A Robin wall in a quartic potential

(a) A particle on x > 0, with ψ′(0) = −(3/2)ψ(0), has H = −d²/dx² + V with V = x⁴ − 2x² − x/4 (ħ²/2m = 1). Enclose its lowest energy E₀.
(b) As in (a), with V = x⁴ − 2x² − 2x.

Bounds are rounded outwards (lower ones down, upper ones up). Gaps and percentages come from the rounded numbers as printed.

(a) The energy is ∫(ψ′² + Vψ²) − (3/2)ψ(0)². Completing the square with any W gives ∫((ψ′ + Wψ)² + Uψ²), with U = V + W′ − W², plus a boundary term. The boundary term is (W(0) − 3/2)ψ(0)², so W(0) = 3/2 gives E₀ ≥ inf U.

For W = 3/2, U = x⁴ − 2x² − x/4 − 9/4, and
  U + 141/40 = x⁴ − 2x² − x/4 + 51/40 = x(x − 1)²(x + 2) + (x − 9/8)² + 3/320 ≥ 0
so E₀ ≥ −141/40 = −3.525.

With W = 3/2 + ax, inf U is largest near a = −0.523. For W = 3/2 − x/2, U = x⁴ − 2x² − x/4 − 1/2 − (x²/4 − 3x/2 + 9/4), and
  U + 14/5 = x⁴ − 9x²/4 + 5x/4 + 1/20 = x(x − 7/8)²(x + 7/4) + (3/64)(x − 23/24)² + 427/61440 ≥ 0
so E₀ ≥ −14/5 = −2.8.

Upper bound. In this form of the energy a trial state needs no condition at 0. Take ψ = (1 + x/2)φ with φ = e^(−2x), so that ψ′/φ = −x − 3/2. Averaging over the normalized φ², ⟨xⁿ⁺¹⟩/⟨xⁿ⟩ = (n + 1)/4, so ⟨x⟩ = 1/4, ⟨x²⟩ = 1/8, ⟨x³⟩ = 3/32, ⟨x⁴⟩ = 3/32, ⟨x⁵⟩ = 15/128 and ⟨x⁶⟩ = 45/256. Then
  norm = ⟨x²/4 + x + 1⟩ = 1/32 + 1/4 + 1 = 41/32
  kinetic = ⟨x² + 3x + 9/4⟩ = 1/8 + 3/4 + 9/4 = 25/8
  potential = ⟨x⁶/4 + x⁵ + x⁴/2 − 33x³/16 − 9x²/4 − x/4⟩ = 45/1024 + 15/128 + 3/64 − 99/512 − 9/32 − 1/16 = −337/1024
Also ψ(0)²/∫φ² = 4, so E₀ ≤ (25/8 − 337/1024 − 6)/(41/32) = −3281/1312 < −2.500.

So −2.800 ≤ E₀ ≤ −2.500, a gap of 31% of the height above the sum of min V and the bare contact level (0.955). Numerically (uncertified) E₀ ≈ −2.5485. On the same scale the lower bounds −3.525 and −2.800 miss it by 102% and 26%, and the upper by 5.1%.

(b) The boundary term is (W(0) − 3/2)ψ(0)², so W(0) = 3/2 gives E₀ ≥ inf U.

For W = 3/2, U = x⁴ − 2x² − 2x − 9/4, and
  U + 273/50 = x⁴ − 2x² − 2x + 321/100 = (x² − 7/5)² + (4/5)(x − 5/4)² ≥ 0
so E₀ ≥ −273/50 = −5.46.

With W = 3/2 + ax, inf U is largest near a = −0.940. For W = 3/2 − x, U = x⁴ − 2x² − 2x − 1 − (x² − 3x + 9/4), and
  U + 13/3 = x⁴ − 3x² + x + 13/12 = (x − 9/8)²(x² + 9x/4 + 47/64) + (1/16)(x − 25/16)² + 1/768 ≥ 0
so E₀ ≥ −13/3 > −4.34.

With W = 3/2 + ax + bx², inf U is largest near a = −1.40 and b = 0.779. For W = 3/2 − 7x/5 + 4x²/5, U = x⁴ − 2x² − 2x + 8x/5 − 7/5 − (16x⁴/25 − 56x³/25 + 109x²/25 − 21x/5 + 9/4), and
  U + 59/16 = (x − 9/8)²(9x²/25 + 61x/20 + 4/135) + 149x²/8640 + 5x/768 ≥ 0
so E₀ ≥ −59/16 > −3.69.

Upper bound. Take ψ = (1 + x)φ with φ = e^(−2x), so that ψ′/φ = −2x − 1. Averaging over the normalized φ², ⟨xⁿ⁺¹⟩/⟨xⁿ⟩ = (n + 1)/4, so ⟨x⟩ = 1/4, ⟨x²⟩ = 1/8, ⟨x³⟩ = 3/32, ⟨x⁴⟩ = 3/32, ⟨x⁵⟩ = 15/128 and ⟨x⁶⟩ = 45/256. Then
  norm = ⟨x² + 2x + 1⟩ = 1/8 + 1/2 + 1 = 13/8
  kinetic = ⟨4x² + 4x + 1⟩ = 1/2 + 1 + 1 = 5/2
  potential = ⟨x⁶ + 2x⁵ − x⁴ − 6x³ − 6x² − 2x⟩ = 45/256 + 15/64 − 3/32 − 9/16 − 3/4 − 1/2 = −383/256
Also ψ(0)²/∫φ² = 4, so E₀ ≤ (5/2 − 383/256 − 6)/(13/8) = −1279/416 < −3.07.

So −3.69 ≤ E₀ ≤ −3.07, a gap of 28% of the height above the sum of min V and the bare contact level (2.25). Numerically (uncertified) E₀ ≈ −3.209. On the same scale the lower bounds −5.46, −4.34 and −3.69 miss it by 100%, 50% and 21%, and the upper by 6.2%.